Lower bounds from smaller clusters, for t p d̄ d̄

Four point charges move in continuous three-dimensional space, with H = Σ pᵢ²/2mᵢ + Σᵢ<ⱼ qᵢqⱼ/rᵢⱼ and ħ = 1. Particles 1 to 4 are t, d̄, d̄, p, with charges +1, −1, −1, +1 and masses 26.58, 17.75, 17.75, 8.88 in muon masses, so that energies are in muonic hartree. Only Coulomb forces act, and nothing decays. E is the bottom of the spectrum, at zero total momentum, with identical particles symmetric in space. Labels such as 12 name groups of particles. Bound E by splitting H.

Bounds are rounded outwards (lower ones down, upper ones up), with the hydrogen molecules' inverse masses rounded down. Gaps, and percentages of them, come from the printed numbers.

If H is split into pieces, E is at least the sum of their ground energies. An attraction −g/r with kinetic energy νk²/2, where the momentum k is conjugate to the separation, has the ground energy −g²/(2ν). An isolated pair has ν = 1/mᵢ + 1/mⱼ:
attracting pairs | g | ν | energy alone
12, 13 | 1 | 1/26.58 + 1/17.75 | −5.321
24, 34 | 1 | 1/17.75 + 1/8.88 | −2.959

Drop the repulsions (14, 23) and divide each particle's kinetic energy equally among its attractions. Rounded down, the pairs get ν₁₂ = ν₁₃ = 0.04698; ν₂₄ = ν₃₄ = 0.08447, so E ≥ −½[2 × 1/0.04698 + 2 × 1/0.08447] ≥ −33.125. Better, particle 1 gives 0.5 to 12 and 0.5 to 13; 2 gives 0.83 to 12 and 0.17 to 24; 3 gives 0.83 to 13 and 0.17 to 34; 4 gives 0.5 to 24 and 0.5 to 34. Then ν₁₂ = ν₁₃ = 0.06557; ν₂₄ = ν₃₄ = 0.06588, and E ≥ −½[2 × 1/0.06557 + 2 × 1/0.06588] ≥ −30.430.

At zero total momentum p₁ can be eliminated, and any combination Σcₙpₙ with cⱼ − cᵢ = 1 (and c₁ = 0) is conjugate to the separation of i and j. A semidefinite program picks
k₁₂ = p₂ + 0.283p₃ + 0.496p₄, ν₁₂ = 0.0782
k₁₃ = 0.283p₂ + p₃ + 0.496p₄, ν₁₃ = 0.0782
k₂₄ = −0.274p₂ + 0.116p₃ + 0.726p₄, ν₂₄ = 0.106
k₃₄ = 0.116p₂ − 0.274p₃ + 0.726p₄, ν₃₄ = 0.106
To three decimals, Σνk² is 0.094p₂² + 0.094p₃² + 0.15p₄² + 0.075p₂·p₃ + 0.075p₂·p₄ + 0.075p₃·p₄, and twice the kinetic energy is 0.094p₂² + 0.094p₃² + 0.15p₄² + 0.075p₂·p₃ + 0.075p₂·p₄ + 0.075p₃·p₄. Unrounded, the latter minus the former is positive semidefinite. So E ≥ −½[2 × 1/0.0782 + 2 × 1/0.106] ≥ −22.222.

A triple can also keep part of a repulsion. Each takes a positive part of the kinetic form, which fixes its three ν (rounded here, with their shares of the isolated values; the rest of each is spent in triples that lack that pair). Its energy is at least inf (hφ)/φ for its Hamiltonian h and any φ > 0 (Barta). Here log φ is a polynomial of 255 terms in compactified distances, and Bernstein expansions verify the infimum. With optimized shares:
123: potential −0.62/r₁₂ − 0.62/r₁₃ + 0.69/r₂₃, with ν₁₂ = 0.05346 (57%), ν₁₃ = 0.05346 (57%), ν₂₃ = 0.01847 (16%). Its pair 12 alone would have −3.595, and the triple is above −3.6473.
124 (and likewise 134): potential −0.38/r₁₂ − 0.59/r₂₄ + 0.5/r₁₄, with ν₁₂ = 0.03913 (42%), ν₂₄ = 0.07978 (47%), ν₁₄ = 0.01467 (9.8%). Its pair 24 alone would have −2.182, and the triple is above −2.1962.
234: potential −0.41/r₂₄ − 0.41/r₃₄ + 0.31/r₂₃, with ν₂₄ = 0.07586 (45%), ν₃₄ = 0.07586 (45%), ν₂₃ = 0.00234 (2.1%). Its pair 24 alone would have −1.108, and the triple is above −1.5680.
So E ≥ −3.6473 − 2 × 2.1962 − 1.5680 ≥ −9.608.

Alternatively, keep all six forces. At each distance R of its nuclei, a hydrogen molecule's electrons lie above the clamped curve W(R), which includes 1/R and is bounded below separately. Let −ε(s) be the resulting lower bound on the nuclear motion sk²/2 + W, so that ε(0) = 1.1746. Let 2 and 3 play the molecule's electrons, with an inverse mass of at least a = 0.05633, and keep only the relative motion of 1 and 4, whose inverse masses, rounded down, add up to ν = 0.15022. Scaling gives s = ν/a ≥ 2.6, and E ≥ −ε/a = −1.0118/0.05633 ≥ −17.963. Better, give a share θ of the whole potential to this molecule, with a = 0.05557, and the rest to a second, of opposite charges, in which 1 and 4 play the electrons, with inverse mass b = 0.03762. What is left lets the nuclei vibrate with s = (0.15022 − 2b)/a ≥ 1.3 and (0.11266 − 2a)/b ≥ 0.04. So E ≥ −1.0118θ²/a − 1.1181(1 − θ)²/b, whose maximum, near θ = 0.620, is at least −11.291. The value ε = 1.0118 isn't set by the well, but is all that is proved about W beyond R = 170.

From above, 200 correlated Gaussians give E ≤ −8.559, in ball arithmetic. Relative to that energy:
pieces | E ≥ | gap | seconds
pairs, equal shares | −33.125 | 287% | –
pairs, tuned shares | −30.430 | 256% | –
pairs, mixed momenta | −22.222 | 160% | 0.04
triples | −9.608 | 12% | 74
one hydrogen molecule | −17.963 | 110% | –
two hydrogen molecules | −11.291 | 32% | –
Thus −9.608 ≤ E ≤ −8.559, from the row for triples. Triples close 92% of the gap that pairs leave.

The rest is uncertified. The triples' own trial energies add up to −9.538, so up to about 6.7% of their gap comes from bounding them, and the rest from the splitting. With the repulsions dropped, the best triples would give about −21.7. In the Gaussian state the repulsion is 3.48 (14) and 3.79 (23), or 53% of the pairs' gap of 13.663. Each triple's mean in that state exceeds its bound. The last column is the loss, relative to |E|, of the best splitting without that triple and its copies.
triple | mean | excess, over all copies | loss without it
123 | −3.4298 | 0.2175 | 33%
124 (×2) | −1.9144 | 0.5636 | 55%
234 | −1.3011 | 0.2669 | 13%

The relaxations' optimal ⟨1/r⟩, beside the Gaussian state's:
pairs | coupling | pairs' optimum | triples' optimum | Gaussians
12, 13 | −1 | 12.8 | 7.7 | 7.48
14 | +1 | dropped | 3.1 | 3.48
23 | +1 | dropped | 3.3 | 3.79
24, 34 | −1 | 9.43 | 5.1 | 4.71